The dipole moment μ_z of 1,3,2-diazaborole from density matrices under an energy cap

1,3,2-Diazaborole, C₂H₅BN₂, is the planar ring NH–BH–NH–CH–CH, numbered 1 to 5 in that order. The ring atoms lie on a circle in the yz plane, with z pointing from its centre to B2 and numbers increasing from +z towards +y, and outside bonds are radial. Its bonds, and their symmetric copies, are N1–B2 = 1.43, N3–C4 = 1.39, C4–C5 = 1.37, N–H = 1.01, B–H = 1.19 and C–H = 1.09 Å. Ĥ is the Coulomb Hamiltonian of 6 π electrons (30 more are frozen) in 5 orbitals: π₁² π₂² π₃² of Hartree–Fock (RHF) in cc-pVDZ, and the 2 virtual π combinations closest to the STO-3G space. Its rounded integrals define a finite-basis problem, not the continuum one. Energies are in mEh, with totals counted from E(RHF) = −212.302 Eh. The Fock levels are π₁ −546 (27% each on N1 and N3), π₂ −410 (44% each on N1 and N3), π₃ −278 (32% each on C4 and C5), π₄ 328 (44% each on C4 and C5) and π₅ 345 (74% on B2). Percentages are uncertified weights of orbitals on atoms and, below, of vectors in excitations i → a of the RHF determinant (only the largest are listed).

ψ is the lowest of 28 ¹A₁ states (in C₂v), and A is the dipole moment μ_z, Σqz over all charges q, about the centre of nuclear charge (in D). Operators are projected on these states. Enclose ⟨A⟩ in ψ by semidefinite programs over the 106 elements of the one- and two-electron density matrices, given the electron number N, the spin S and an upper bound U on the energy. Bounds are rounded outwards. Widths are taken from the printed bounds; other table entries, intermediate steps and diagnostics use unrounded values.

The one-electron matrix of A has the rounded eigenvalues −5.93, −1.82, −1.78, 4.54, 4.74, and the frozen electrons add −2.07. Filling the unrounded ones from either end with 3 pairs gives A₋ = −21.2 ≤ A ≤ A₊ = 13. Shell by shell, RHF gives −2.067 (frozen electrons) − 2×0.036 (π₁) − 2×1.129 (π₂) + 2×1.919 (π₃) ≈ −0.56. Every state has ⟨O†O⟩ ≥ 0 for O ~ aa (D), a†a† (Q) and a†a (G), and ⟨O†O + OO†⟩ ≥ 0 for aaa (T1) and a†aa (T2). For O ~ a†a that keep its spin and spatial symmetry, the eigenstate ψ also obeys 4 Brillouin equations ⟨[Ĥ, O]⟩ = 0 (B) and, being the lowest, stability, ⟨[O†, [Ĥ, O]]⟩ ≥ 0 (St). So ⟨A⟩ lies between the extremes of A over all density matrices that pass these tests and have ⟨Ĥ⟩ ≤ U; no gap is needed. With U = −35.48, from full CI, verified dual solutions give these intervals, whose widths are in units of 0.138, the distance from RHF's −0.559 to the uncertified true −0.697:
conditions | largest block | seconds | energy ≥ | ⟨A⟩ | width
D and occupations ≤ 2 | 9 | 0.13 | −1225 | [−17.7, 12.8] | 220
DQ | 9 | 0.17 | −64 | [−3.0, 1.2] | 30
DQG | 13 | 0.26 | −37.6 | [−1.3, −0.1] | 8.7
DQG + B | 13 | 0.23 | −37.6 | [−0.89, −0.55] | 2.5
DQG + T1 + T2 | 63 | 2.4 | −35.493 | [−0.738, −0.656] | 0.59
DQG + T1 + T2 + B | 63 | 1.5 | −35.493 | [−0.710, −0.684] | 0.19

B removes 72% of the DQG width. It cannot raise the energy bound, since the relaxed set is closed under orbital rotations. T1 and T2 take the distance from that bound to U from 2.12 to 0.013, for which a square-root law predicts a width of 1.2×√(0.013/2.12) ≈ 0.094; it is 0.082. Keeping occupations between 0 and 2, DQG + B gives [−0.93, −0.53] without D, [−1.4, −0.2] without Q and [−1.9, −0.1] without G.

On states of this N and S, with the squares O†O sorted by O's spin, the DQG certificates read, with rounded multipliers, A + 1.3 ⪰ 0.129(U − Ĥ) + squares, whose mean in ψ includes 51% from singlet G, 19% from singlet Q and 13% from triplet Q; and −0.1 − A ⪰ 0.126(U − Ĥ) + squares, whose mean in ψ includes 50% from singlet G, 18% from singlet Q and 18% from triplet G. DQG's extreme one-electron density matrices (uncertified) differ most in:
element | of A | at the minimum | in ψ | at the maximum
π₃–π₅ | 2.1 | −0.091 | −0.019 | 0.037
π₂–π₄ | 1.98 | −0.038 | 0.005 | 0.064
π₁–π₅ | 0.58 | −0.046 | −0.030 | −0.018
π₅ | −4.84 | 0.033 | 0.021 | 0.022
The minimum has |⟨[Ĥ, O]⟩| = 69 for the rotation of π₃ into π₅, and a violated doublet T2 condition, led by a†(π₃) a(π₂) a(π₅). The maximum has |⟨[Ĥ, O]⟩| = 65 for the rotation of π₂ into π₄, and a violated doublet T2 condition, led by a†(π₃) a(π₂) a(π₅).

Looser caps give these intervals, beside the extremes over genuine states under the same cap:
cap U | all ¹A₁ states (uncertified) | DQG | DQG + B | DQG + B + St
none | – | [−21.2, 13.0] | [−17.5, 11.6] | [−11.0, 7.2]
0 (RHF) | [−3.0, 1.5] | [−3.1, 1.6] | [−1.7, 0.2] | [−1.7, 0.2]
−34.9 (CISD) | [−0.98, −0.42] | [−1.4, −0.1] | [−0.91, −0.53] | [−0.91, −0.53]
−35.48 (full CI) | [−0.730, −0.664] | [−1.3, −0.1] | [−0.89, −0.55] | [−0.89, −0.55]

Under the RHF and CISD caps, DQG + B gives a narrower interval than perfect knowledge of which density matrices belong to states would. With no cap, B and St leave 53% of DQG's interval, and B alone 85%. The RHF value, −0.5592, is first excluded by DQG + T1 + T2, and DQG + T1 + T2 + B proves that correlation in this space lowers ⟨A⟩ by 0.124 to 0.151 D. ⟨A⟩ is negative, as DQG is the first to prove.